Two particles of charge −1 and two of charge 2 in a parabolic dot, at coupling 0.03

In the 3D continuum and in oscillator units, H = Σ (pᵢ² + rᵢ²)/2 + 0.03Σ qᵢqⱼ/rᵢⱼ, with each pair counted once, q = −1 for two particles and q = 2 for two, and no exchange symmetry imposed. Bound the lowest energy E.

Final and intermediate bounds are rounded outwards (lower ones down, upper ones up). Gaps come from the printed numbers.

1. Hall and Post's identity. Σ pᵢ² = ((Σ pᵢ)² + Σ (pᵢ − pⱼ)²)/4, and the same holds for positions. A pair has r = rᵢⱼ, −i∇ = (pᵢ − pⱼ)/2 and g = 2qᵢqⱼ times the coupling. H is the centre of mass, at 3/2, plus 1/2 of a sum over pairs of h = −∇² + r²/4 + g/r, with g = 0.06 for one −− pair, 0.24 for one ++ pair and −0.12 for four +− pairs. Replacing each h by its lowest level bounds E from below. That is an s level, so only s levels count here. At g = 0 the first two are 3/2 and 7/2. In the first, ⟨1/r⟩ = √(2/π), which is between 0.79788 and 0.79789, ⟨r⟩ is twice that, and 1/r has the variance 1 − 2/π < 0.3634.

2. Shared kinetic energy and Bazley. An attraction can take a share t of the kinetic energy, which makes a hydrogen atom at −g²/(4t) and leaves an oscillator scaled by √(1 − t). By Cauchy–Schwarz, a repulsion lifts the lowest level by at least g/⟨r⟩, up to the next s level (Bazley).
g = 0.06: h ≥ 1.5 + min(0.06/(2·0.79789), 2) ≥ 1.537599
g = 0.24: h ≥ 1.5 + min(0.24/(2·0.79789), 2) ≥ 1.650396
g = −0.12: h ≥ 1.5·√0.93 − 0.12²/(4·0.07) ≥ 1.395119
So E ≥ 3/2 + (1/2)·1.537599 + (1/2)·1.650396 + 2·1.395119 ≥ 5.88423.

3. Temple's inequality. In the ground state at g = 0, h has the mean 3/2 + g√(2/π) and the variance g²(1 − 2/π). If the mean is below the second s level, the lowest is at least mean − variance/(second − mean). A repulsion only raises levels, and for an attraction, Weyl's inequality bounds the second s level by the oscillator's second plus the atom's first.
g = 0.06: the second s level is at least 3.5, and the mean is between 1.547873 and 1.547874, so h ≥ 1.547873 − 0.3634·0.06²/(3.5 − 1.547874) ≥ 1.547202.
g = 0.24: the second s level is at least 3.5, and the mean is between 1.691492 and 1.691493, so h ≥ 1.691492 − 0.3634·0.24²/(3.5 − 1.691493) ≥ 1.679917.
g = −0.12: the second s level is at least 3.5·√0.955 − 0.12²/(4·0.045) ≥ 3.340, and the mean is between 1.404253 and 1.404254, so h ≥ 1.404253 − 0.3634·0.12²/(3.340 − 1.404254) ≥ 1.401549.
So E ≥ 3/2 + (1/2)·1.547202 + (1/2)·1.679917 + 2·1.401549 ≥ 5.91665.

4. A squeezed Gaussian. Any state's mean energy bounds E from above. Take the ground state without charges, and multiply the variance of each relative (Jacobi) mode by some u, which makes its energy 0.75(u + 1/u). A pair whose variance is multiplied by s has ⟨1/r⟩ = √(2/π)/√s. A like pair has its group's factor. The variance of a +− pair comes from each particle's offset from its group's centre, with the share (n − 1)/(2n) for a group of n, and the rest from the centres' separation. Take u = 0.99 for the mode within the negative charges, 1.02 for the mode within the positive charges and 0.97 for the motion of one sign against the other. A +− pair's variance is then multiplied by (1/4)·0.99 + (1/4)·1.02 + (1/2)·0.97 = 0.9875.
The relative oscillators give 0.75·(0.99 + 1/0.99 + 1.02 + 1/1.02 + 0.97 + 1/0.97) ≤ 4.501066, and the charges 0.03·√(2/π)·(1/√0.99 + 4/√1.02 − 8/√0.9875) ≤ −0.073840. So E ≤ 3/2 + 4.501066 − 0.073840 ≤ 5.92723.

Result: 5.91665 ≤ E ≤ 5.92723. Relative to the attraction in the free ground state, 4·0.06·√(2/π) ≈ 0.191, the gaps are 22.5% (shared kinetic energy and Bazley) and 5.5% (Temple). So the charges lower the energy from 6.

Second case. H = Σ (pᵢ² + rᵢ²)/2 + 0.06Σ qᵢqⱼ/rᵢⱼ, with each pair counted once, q = −1 for two particles and q = 2 for two, and no exchange symmetry imposed.

1. Hall and Post's identity. H is the centre of mass, at 3/2, plus 1/2 of a sum over pairs of h = −∇² + r²/4 + g/r, with g = 0.12 for one −− pair, 0.48 for one ++ pair and −0.24 for four +− pairs.

2. Shared kinetic energy and Bazley.
g = 0.12: h ≥ 1.5 + min(0.12/(2·0.79789), 2) ≥ 1.575198
g = 0.48: h ≥ 1.5 + min(0.48/(2·0.79789), 2) ≥ 1.800793
g = −0.24: h ≥ 1.5·√0.87 − 0.24²/(4·0.13) ≥ 1.288337
So E ≥ 3/2 + (1/2)·1.575198 + (1/2)·1.800793 + 2·1.288337 ≥ 5.76466.

3. Temple's inequality.
g = 0.12: the second s level is at least 3.5, and the mean is between 1.595746 and 1.595747, so h ≥ 1.595746 − 0.3634·0.12²/(3.5 − 1.595747) ≥ 1.592997.
g = 0.48: the second s level is at least 3.5, and the mean is between 1.882984 and 1.882985, so h ≥ 1.882984 − 0.3634·0.48²/(3.5 − 1.882985) ≥ 1.831205.
g = −0.24: the second s level is at least 3.5·√0.91 − 0.24²/(4·0.09) ≥ 3.178, and the mean is between 1.308507 and 1.308508, so h ≥ 1.308507 − 0.3634·0.24²/(3.178 − 1.308508) ≥ 1.297310.
So E ≥ 3/2 + (1/2)·1.592997 + (1/2)·1.831205 + 2·1.297310 ≥ 5.80672.

4. A squeezed Gaussian. Take u = 0.98 for the mode within the negative charges, 1.03 for the mode within the positive charges and 0.94 for the motion of one sign against the other. A +− pair's variance is then multiplied by (1/4)·0.98 + (1/4)·1.03 + (1/2)·0.94 = 0.9725.
The relative oscillators give 0.75·(0.98 + 1/0.98 + 1.03 + 1/1.03 + 0.94 + 1/0.94) ≤ 4.503834, and the charges 0.06·√(2/π)·(1/√0.98 + 4/√1.03 − 8/√0.9725) ≤ −0.151319. So E ≤ 3/2 + 4.503834 − 0.151319 ≤ 5.85252.

Result: 5.80672 ≤ E ≤ 5.85252. Relative to the attraction in the free ground state, 4·0.12·√(2/π) ≈ 0.383, the gaps are 22.9% (shared kinetic energy and Bazley) and 12.0% (Temple). So the charges lower the energy from 6.

Third case. H = Σ (pᵢ² + rᵢ²)/2 + 0.1Σ qᵢqⱼ/rᵢⱼ, with each pair counted once, q = −1 for two particles and q = 2 for two, and no exchange symmetry imposed.

1. Hall and Post's identity. H is the centre of mass, at 3/2, plus 1/2 of a sum over pairs of h = −∇² + r²/4 + g/r, with g = 0.2 for one −− pair, 0.8 for one ++ pair and −0.4 for four +− pairs.

2. Shared kinetic energy and Bazley.
g = 0.2: h ≥ 1.5 + min(0.2/(2·0.79789), 2) ≥ 1.62533
g = 0.8: h ≥ 1.5 + min(0.8/(2·0.79789), 2) ≥ 2.00132
g = −0.4: h ≥ 1.5·√0.78 − 0.4²/(4·0.22) ≥ 1.14294
So E ≥ 3/2 + (1/2)·1.62533 + (1/2)·2.00132 + 2·1.14294 ≥ 5.5992.

3. Temple's inequality.
g = 0.2: the second s level is at least 3.5, and the mean is between 1.65957 and 1.65958, so h ≥ 1.65957 − 0.3634·0.2²/(3.5 − 1.65958) ≥ 1.65167.
g = 0.8: the second s level is at least 3.5, and the mean is between 2.13830 and 2.13831, so h ≥ 2.13830 − 0.3634·0.8²/(3.5 − 2.13831) ≥ 1.96750, and step 2's value stays.
g = −0.4: the second s level is at least 3.5·√0.85 − 0.4²/(4·0.15) ≥ 2.960, and the mean is between 1.18084 and 1.18085, so h ≥ 1.18084 − 0.3634·0.4²/(2.960 − 1.18085) ≥ 1.14815.
So E ≥ 3/2 + (1/2)·1.65167 + (1/2)·2.00132 + 2·1.14815 ≥ 5.6227.

4. A squeezed Gaussian. Take u = 0.97 for the mode within the negative charges, 1.05 for the mode within the positive charges and 0.9 for the motion of one sign against the other. A +− pair's variance is then multiplied by (1/4)·0.97 + (1/4)·1.05 + (1/2)·0.9 = 0.955.
The relative oscillators give 0.75·(0.97 + 1/0.97 + 1.05 + 1/1.05 + 0.9 + 1/0.9) ≤ 4.51082, and the charges 0.1·√(2/π)·(1/√0.97 + 4/√1.05 − 8/√0.955) ≤ −0.26069. So E ≤ 3/2 + 4.51082 − 0.26069 ≤ 5.7502.

Result: 5.6227 ≤ E ≤ 5.7502. Relative to the attraction in the free ground state, 4·0.2·√(2/π) ≈ 0.638, the gaps are 23.7% (shared kinetic energy and Bazley) and 20.0% (Temple). So the charges lower the energy from 6.